Gap of a frustration-free condensate with 3 modes

N bosons with annihilators a, b, c have the Hamiltonian H/N, where H = B₁†B₁ + B₂†B₂ + B₃†B₃ + 2B₄†B₄ and
B₁ = 2a² − ac
B₂ = 2a² − bc
B₃ = 2ab − ac
B₄ = 2b² − bc
Bound the least nonzero level Δ as N → ∞.

All bounds are rounded outwards (lower ones down, upper ones up). The percentage width comes from the printed bounds.

H is a sum of positive terms hᵢⱼ, one for each pair of particles. On monomials in the creation operators it acts by differentiation, and is an integer matrix. Two particles: H = [[16,0,−2,0,−2], [0,4,−2,0,0], [−4,−2,2,0,0], [0,0,0,16,−4], [−4,0,0,−8,3]] on a²,ab,ac,b²,bc; and H = 0 on any other pair. So a pair term has norm at most 18.668.

Upper bounds. A condensate φ on which every B vanishes has zero energy. Move one boson to an eigenvector of the weighted sum of ∇B∇Bᵀ/|φ|². That state is an eigenstate of H/N up to an error of order 1/√N, so each nonzero eigenvalue x is at least Δ. For example, by amplitudes a:b:c,
0:0:1 has [[2,0,0], [0,3,0], [0,0,0]], x(x − 2)(x − 3) = 0, so Δ ≤ 2.
1:1:2 has [[20,−8,−6], [−8,16,−4], [−6,−4,5]]/6, x(6x² − 41x + 64) = 0, so Δ ≤ (41 − √145)/12 ≤ 2.414.

Lower bounds. H² sums products of pair terms that coincide (≥ 0), share one particle (T) or are disjoint (R ≥ 0). If T + tR ≥ κH for n particles and some fixed t, averaging over the n-subsets of N particles gives T + tR(n − 3)/(N − 3) ≥ κH(N − 2)/(n − 2). For large N the left side is at most H², so Δ ≥ κ/(n − 2). For n = 3, κ is the least generalized eigenvalue away from the zero mode. On the class of connected states on which H acts:
a³,a²b,a²c,ab²,abc,ac²,b³,b²c,bc²: H = [[48,0,−4,0,−2,0,0,0,0], [0,24,−4,0,−2,0,0,−4,0], [−12,−4,20,0,0,−4,0,0,−4], [0,0,0,24,−6,0,0,0,0], [−12,−4,0,−12,9,−4,0,0,0], [0,0,−4,0,−2,4,0,0,0], [0,0,0,0,0,0,48,−8,0], [0,−4,0,0,0,0,−24,22,−8], [0,0,−4,0,0,0,0,−8,6]], T = [[1560,16,−200,8,−76,24,0,0,16], [48,304,−152,16,−30,24,48,−108,48], [−600,−152,192,0,28,−24,0,32,−28], [24,16,0,320,−110,24,0,0,0], [−456,−60,56,−220,108,−28,0,0,0], [72,24,−24,24,−14,8,0,0,0], [0,16,0,0,0,0,1632,−408,64], [0,−108,32,0,0,0,−1224,370,−72], [48,48,−28,0,0,0,192,−72,18]], κ = −0.6361
That proves nothing.

Lower bounds on Δ as n grows. Knabe's version uses only the n-particle gap ε and the pair term's norm, and the other columns are κ/(n − 2):
n | largest matrix | gap ε of H ≥ | Knabe (ε − 18.668)/(n − 2) | t = 0 | t = 1 | t = 100 | seconds
3 | 9 | 1.85 | none | fails (≈ −0.64) | fails (≈ −0.64) | fails (≈ −0.64) | 0.01
4 | 14 | 3.066 | none | fails (≈ −0.53) | fails (≈ −0.43) | 0.434 | 0.01
5 | 20 | 4.459 | none | fails (≈ −0.45) | fails (≈ −0.27) | 0.686 | 0.02
7 | 35 | 7.754 | none | fails (≈ −0.33) | fails (≈ −0.025) | 1.09 | 0.02
10 | 65 | 13.75 | none | fails (≈ −0.20) | 0.252 | 1.53 | 0.03
15 | 135 | 20.36 | 0.130 | fails (≈ −0.077) | 0.595 | 1.89 | 0.08
25 | 350 | 37.81 | 0.832 | 0.0492 | 1.10 | 1.9919 | 0.8

So 1.9919 ≤ Δ ≤ 2, a width of 0.41% of the upper bound. A worst state (uncertified) at n = 25, t = 100 has mean composition 4:<1:96%, against 0:0:100% for the best condensate above.